The saturation field of the spin-½ Heisenberg J₁–J₂ chain with four-spin exchange

Each site n ∈ ℤ has a spin Sₙ of length ½ (ħ = 1), and

H = H₀ − h Sᶻ_total, with H₀ = Σₙ [Sₙ·Sₙ₊₁ + 2 Sₙ·Sₙ₊₂ − 4 (Sₙ·Sₙ₊₃)(Sₙ₊₁·Sₙ₊₂)].

Bracket h_sat, the least h at which the polarized state is a ground state.

Bounds and percentage ranges are rounded outwards (lower ends down, upper ends up), but values after ≈ are rounded to the nearest. Excesses come from the printed numbers.

The polarized state has ⟨H₀⟩ = 1/4 + 2 × 1/4 − 4 × 1/16 = 0.5 per site. A magnon (one spin lowered by a step) of momentum k costs h + T(k), with T(k) = −1 + 2 cos 2k − cos 3k.

With u = cos k, h + T = h − 4u³ + 4u² + 3u − 3. This is h at k = 0 and h + 2 at k = π. Over all k, the largest root in h occurs at k ≈ 0.586π. Below it a magnon lowers the energy, so h_sat ≥ h₁ = (46 + 13√13)/27 ≈ 3.43971.

N magnons that change H₀ by E prove h_sat ≥ −E/N. On Bloch sums of the magnon pairs S₁S₂, S₁S₄, S₁S₆ and S₁S₈ with momentum π, H₀ changes by [[−8, 2, 0, 0], [2, −3, 2, 0], [0, 2, −2, 2], [0, 0, 2, −2]], with lowest level at most −8.7792, so h_sat ≥ 4.3896, above h₁. Each row below limits the span from the first magnon to the last, in sites, which cramps the larger N.

N | greatest span | states | momentum | mean span | h_sat ≥ | above h₁?
2 | 48 | 48 | π | 1.3 | 4.3900 | yes
3 | 24 | 276 | 0.42π | 9.6 | 4.0511 | yes
4 | 16 | 560 | 0 | 9.7 | 4.2851 | yes
5 | 12 | 495 | 0.55π | 9.4 | 3.8571 | yes
6 | 12 | 792 | π | 10.3 | 3.7124 | yes

The two magnons favour S₁S₂ (85%), S₁S₄ (13%) and S₁S₆ (1.4%), with the rest spread over other configurations.

From above, H is the sum of the translates of

K = (1/3) (S₁·S₂ + S₂·S₃ + S₃·S₄) + S₁·S₃ + S₂·S₄ − 4 (S₁·S₄)(S₂·S₃) − h[(1/4) (Sᶻ₁ + Sᶻ₂ + Sᶻ₃ + Sᶻ₄)],

whose polarized state lies below all its states with 1, 2, 3 and 4 magnons beyond h ≈ 5.333, 6.528, 1.778 and 0.000, so h_sat ≤ 6.528. Longer runs of sites, and added terms that cancel between translates, give these upper bounds:

cluster | equal shares | best terms added | excess over 4.3900 | time
S₁…S₄ | 6.528 | 5.50001 | 25% | 0.05 s
S₁…S₅ | 5.628 | 5.033 | 15% | 0.07 s
S₁…S₆ | 5.794 | 4.733 | 7.8% | 0.1 s
S₁…S₇ | 5.477 | 4.558 | 3.8% | 0.2 s
S₁…S₈ | 5.420 | 4.50001 | 2.5% | 2 s

So 4.3900 ≤ h_sat ≤ 4.50001, which exceeds h₁ by 27.6 to 30.9%. The lower bound comes from the row with N = 2 and greatest span 48, and the upper from the row S₁…S₈, by separate certificates that are not printed.

With coupling g on (Sₙ·Sₙ₊₃)(Sₙ₊₁·Sₙ₊₂), and 2, 3 and 4 magnons kept within spans of only 32, 16 and 10 sites, which can understate or hide their binding:

g | h₁ | reached at | from 2 to 4 magnons | best upper bound on S₁…S₇
−1 | 4.6346 | k ≈ 0.556π | not needed | 4.6347
−2 | (40 + 28√7)/27 ≈ 4.2252 | k ≈ 0.569π | 4.3805 (N = 2) | 4.5308
−6 | 2.6780 | k ≈ 0.597π | 4.6974 (N = 2) | 5.0503
−8 | (5 + 17√34)/54 ≈ 1.9283 | k ≈ 0.603π | 5.3189 (N = 2) | 5.7175
−12 | 0.4462 | k ≈ 0.612π | 6.6329 (N = 2) | 7.1454